Anisotropic Rabi model: which of two sectors lies lower

A doublet (σz = ±1, σ₊ = σ₋† = |↑⟩⟨↓|) couples to an untruncated oscillator a. In units of a's quantum,
H = a†a + σz + 0.4(aσ₊ + a†σ₋) + 1.5(a†σ₊ + aσ₋).
E₁ is the lowest energy among the states that H connects to |0,↓⟩ (no quanta), and E₂ the same for |0,↑⟩. Enclose E₂ − E₁.

Bounds are rounded outwards (lower ones down, upper ones up), and pivots are rounded down. Gaps come from the printed numbers.

First sector. aσ₊ annihilates |0,↓⟩, and a†σ₊ and a†σ₋ alternately generate |0,↓⟩, |1,↑⟩, |2,↓⟩, |3,↑⟩, |4,↓⟩, …. In this chain d(n) = ⟨n|H|n⟩ and β(n) = ⟨n−1|H|n⟩², counting sites from 0.
|2j,↓⟩: d(2j) = 2j − 1, β(2j) = 0.16(2j).
|2j+1,↑⟩: d(2j+1) = (2j+1) + 1 = 2j + 2, β(2j+1) = 2.25(2j+1).
Thus d = −1, 2, 1, 4, 3, 6, 5, 8, … and β = 0, 2.25, 0.32, 6.75, 0.64, 11.25, 0.96, 15.75, ….

Second sector. aσ₋ annihilates |0,↑⟩, and a†σ₋ and a†σ₊ alternately generate |0,↑⟩, |1,↓⟩, |2,↑⟩, |3,↓⟩, |4,↑⟩, ….
|2j,↑⟩: d(2j) = 2j + 1, β(2j) = 2.25(2j).
|2j+1,↓⟩: d(2j+1) = (2j+1) − 1 = 2j, β(2j+1) = 0.16(2j+1).
Thus d = 1, 0, 3, 2, 5, 4, 7, 6, … and β = 0, 0.16, 4.5, 0.48, 9, 0.8, 13.5, 1.12, ….

In the first sector, ψ = (50, −22, 8, −4) has Σψ² = 3064 and Σdψ² = −2500 + 968 + 64 + 64 = −1404, and the links subtract 2(1100√2.25 + 176√0.32 + 32√6.75) ≥ 3665.3, so ⟨H⟩ ≤ (−1404 − 3665.3)/3064 ≤ −1.654. For any weight q > 0, a link can lower the energy by at most qψ(n)² + (β/q)ψ(n−1)², by a completed square. So H ≥ diag R, with R(n) = d(n) − q(n) − β(n+1)/q(n+1) and q(0) = 0. In the second sector, q(2j) = 0.9(2j) and q(2j+1) = 0.5(2j+1) give
R(2j) = 2j + 1 − 0.9(2j) − 0.32 = 0.2j + 0.68,
R(2j+1) = 2j − 0.5(2j+1) − 2.5 = j − 3.
Beyond site 4, R(n) ≥ R(5) = −1 ≥ x = −1.218, so there the pivots of H − x, eliminated inwards by p(n) = d(n) − x − β(n+1)/p(n+1), are at least q(n). From q(5) = 2.5, rounding down:
p(4): 6.218 − 0.8/2.5 → 5.898
p(3): 3.218 − 9/5.898 → 1.692
p(2): 4.218 − 0.48/1.692 → 3.934
p(1): 1.218 − 4.5/3.934 → 0.074
p(0): 2.218 − 0.16/0.074 → 0.055
All are positive, so E₂ ≥ −1.218 > −1.654 ≥ E₁.

Conversely, for E₂, ψ = (4, −20, 11, −4, 2) has Σψ² = 557 and Σdψ² = 16 + 363 + 32 + 20 = 431, and the links subtract 2(80√0.16 + 220√4.5 + 44√0.48 + 8√9) ≥ 1106.34, so ⟨H⟩ ≤ (431 − 1106.34)/557 ≤ −1.212. For E₁, q(2j) = 0.5(2j) and q(2j+1) = 0.9(2j+1) give
R(2j) = 2j − 1 − 0.5(2j) − 2.5 = j − 3.5,
R(2j+1) = 2j + 2 − 0.9(2j+1) − 0.32 = 0.2j + 0.78.
Beyond site 3, R(n) ≥ R(4) = −1.5 ≥ x = −1.658, and from q(4) = 2:
p(3): 5.658 − 0.64/2 → 5.338
p(2): 2.658 − 6.75/5.338 → 1.393
p(1): 3.658 − 0.32/1.393 → 3.428
p(0): 0.658 − 2.25/3.428 → 0.001
Hence 0.436 ≤ E₂ − E₁ ≤ −1.212 + 1.658 = 0.446.

With more digits, and the two gaps' sum relative to the splitting of about 0.440:
last site kept | E₁ | E₂ | both gaps/splitting | decided | time
1 | [−2.50, −1.62] | [−2.55, −0.14] | 7.5 | no | 8 ms
2 | [−1.82, −1.63] | [−2.00, −1.15] | 2.4 | no | 8 ms
3 | [−1.6567, −1.6548] | [−1.30, −1.18] | 0.28 | yes | 7 ms
4 | [−1.65648, −1.65556] | [−1.2165, −1.2138] | 0.0082 | yes | 9 ms
6 | [−1.6559303, −1.6559239] | [−1.215681, −1.215643] | 1.0e-4 | yes | 5 ms
So 0.440242 ≤ E₂ − E₁ ≤ 0.440288 from the last row, against 1 without the coupling. The last row's upper states have ⟨a†a⟩ ≈ 0.224 and ⟨σz⟩ ≈ −0.677, against ⟨a†a⟩ ≈ 1.28 and ⟨σz⟩ ≈ −0.515 (uncertified).

With the couplings scaled by λ:
λ | E₂ − E₁
0.25 | [0.946, 0.947]
0.5 | [0.810, 0.811]
0.75 | [0.633, 0.634]
1 | [0.440, 0.441]
1.25 | [0.248, 0.249]
1.5 | [0.0887, 0.0888]
2 | [0.0000947, 0.0000948]